Ground-state bootstrap of a soft mode with two components

On the whole of ℝ², with ħ = 1, H = ½(p_x² + p_y²) + V and
  V = −0.5(x² + y²) + 0.25(x² + y²)² + 3x²y² − 3xy.
Bound the ground energy E₀ on both sides.

Bounds, including derived ones, are rounded outwards (lower ones down, upper ones up). Widths and growth factors come from the printed numbers, and keep two significant digits.

Expanded, V = 0.25x⁴ + 3.5x²y² + 0.25y⁴ − 0.5x² − 3xy − 0.5y². The ground state is invariant under (x, y) → (−x, −y) and (x, y) → (y, x). The partial derivatives of V are
  V_x = x³ + 7xy² − x − 3y
  V_y = 7x²y + y³ − 3x − y
Stationarity, ⟨[H, O]⟩ = 0, gives
  O = xp_x: ⟨p_x²⟩ = ⟨x⁴⟩ + 7⟨x²y²⟩ − ⟨x²⟩ − 3⟨xy⟩
So E₀ = ⟨ε⟩, with ε = 0.75x⁴ + 10.5x²y² + 0.75y⁴ − x² − 6xy − y².

Every state has ⟨O†O⟩ ≥ 0, and the ground state also has ⟨O†[H, O]⟩ ≥ 0, as O cannot lower its energy. For O = ∂_x + W, with a polynomial W, these are ⟨P⟩ ≥ 0 and ⟨N⟩ ≥ 0, where
  P = xV_x + W² − W_x, N = ½V_xx − 2WV_x + 0.5|∇W|², and likewise in the other variables.

From below:
  O = ∂_x + 0.8x − 0.4y: P₁ = x⁴ + 7x²y² − 0.36x² − 3.64xy + 0.16y² − 0.8
  O = ∂_y − 0.4x + 0.8y: P₂ = 7x²y² + y⁴ + 0.16x² − 3.64xy − 0.36y² − 0.8
  ε − 0.5P₁ − 0.5P₂ = 0.25x⁴ + 3.5x²y² + 0.25y⁴ − 0.9x² − 2.36xy − 0.9y² + 0.8
This equals −0.5 + vᵀGv, where the positive pivots of G's Gaussian elimination show that it is a sum of squares:
  v = (y², xy, x², 1), G = [0.25, 0, 0.246, −0.45; 0, 3.008, 0, −1.18; 0.246, 0, 0.25, −0.45; −0.45, −1.18, −0.45, 1.3], pivots ≈ 0.25, 3.0, 0.0079, 0.021
Hence E₀ ≥ −0.5.

From above:
  O = ∂_x + 3x − 0.4y: N₃ = −6x⁴ + 0.8x³y − 42x²y² + 5.6xy³ + 7.5x² + 17.2xy + 1.1y² + 4.08
  O = ∂_y − 0.4x + 3y: N₄ = 5.6x³y − 42x²y² + 0.8xy³ − 6y⁴ + 1.1x² + 17.2xy + 7.5y² + 4.08
  −ε − 0.15N₃ − 0.15N₄ = 0.15x⁴ − 0.96x³y + 2.1x²y² − 0.96xy³ + 0.15y⁴ − 0.29x² + 0.84xy − 0.29y² − 1.224
This equals −1.4 + vᵀGv:
  v = (y², xy, x², 1), G = [0.15, −0.48, 0.146, −0.145; −0.48, 1.808, −0.48, 0.42; 0.146, −0.48, 0.15, −0.145; −0.145, 0.42, −0.145, 0.176], pivots ≈ 0.15, 0.27, 0.0073, 0.024
Hence E₀ ≤ 1.4.

Give weight 1 to x and y and weight 2 to each momentum. Both conditions, for all O up to a total weight, and stationarity, for products of two such O, form a semidefinite program in the moments. Its least and greatest ⟨H⟩ bound E₀, and its duals are checked exactly. The width between the bounds is relative to the zero-point energy, E₀ − min V ≈ 1.63.

constraints | free moments | lower | upper | width | seconds
⟨V⟩ with position moments only | 5 | −1.0001 | none | — | 0.03
weight 2, without ⟨O†[H, O]⟩ ≥ 0 | 5 | −0.47 | none | — | 0.03
weight 2 (8 operators) | 5 | −0.47 | 1.32 | 1.1 | 0.07
weight 3 (16 operators) | 10 | 0.576 | 0.907 | 0.20 | 0.09
weight 4 (30 operators) | 16 | 0.6319 | 0.76 | 0.079 | 0.1
weight 5 (50 operators) | 25 | 0.633047 | 0.6386 | 0.0034 | 0.4
weight 6 (80 operators) | 35 | 0.63306299 | 0.633123 | 3.7×10⁻⁵ | 1
weight 7 (120 operators) | 49 | 0.63306337 | 0.63306358 | 1.3×10⁻⁷ | 3

Trial states give E₀ ≤ 0.91 (Hartree product) and E₀ ≤ 0.63306339 (44 oscillator states a variable). The bootstrap's upper bound passes the first at weight 3.

With constraints left out at weight 5, each bound's distance from the opposite end of the best interval, [0.63306337, 0.63306339], grows by the factor in brackets:

restriction | lower | upper
momenta appear in no product | 0.558 (×4600) | 1.06 (×77)
no product of two momenta | 0.6319 (×71) | 0.76 (×23)
no O above weight 2 mixes variables | 0.52 (×6900) | 1.01 (×68)
⟨O†[H, O]⟩ ≥ 0 only to weight 4, stationarity kept | 0.6319 (×71) | 0.76 (×23)
⟨O†O⟩ only to weight 4 | 0.63293 (×8.1) | 0.666 (×5.9)

The same constraints bound other means. The further columns are uncertified.

mean of | certified at weight 5 | a loose optimum at weight 2, without ⟨O†[H, O]⟩ ≥ 0 | Hartree product state
x² | [0.47088, 0.47171] | 0.8539 | 0.44
xy | [0.19973, 0.20045] | 0.41 | 0.16
x⁴ | [0.5845, 0.5866] | 1.292 | 0.49
p_x² | [0.7787, 0.7834] | 0.38 | 0.91

The loose optimum has ⟨x⁴⟩/⟨x²⟩² = 1.77, while the true ratio is in [2.626, 2.646]. The covariance of x and y is in [0.19973, 0.20045], so they are correlated. O = x + y − 0.05x³ − 0.21x²y − 0.21xy² − 0.05y³ has zero mean, ⟨O[H, O]⟩ ≤ 0.63 and ⟨O²⟩ ≥ 0.939, so E₁ − E₀ ≤ 0.671 (diagonalization gives 0.656).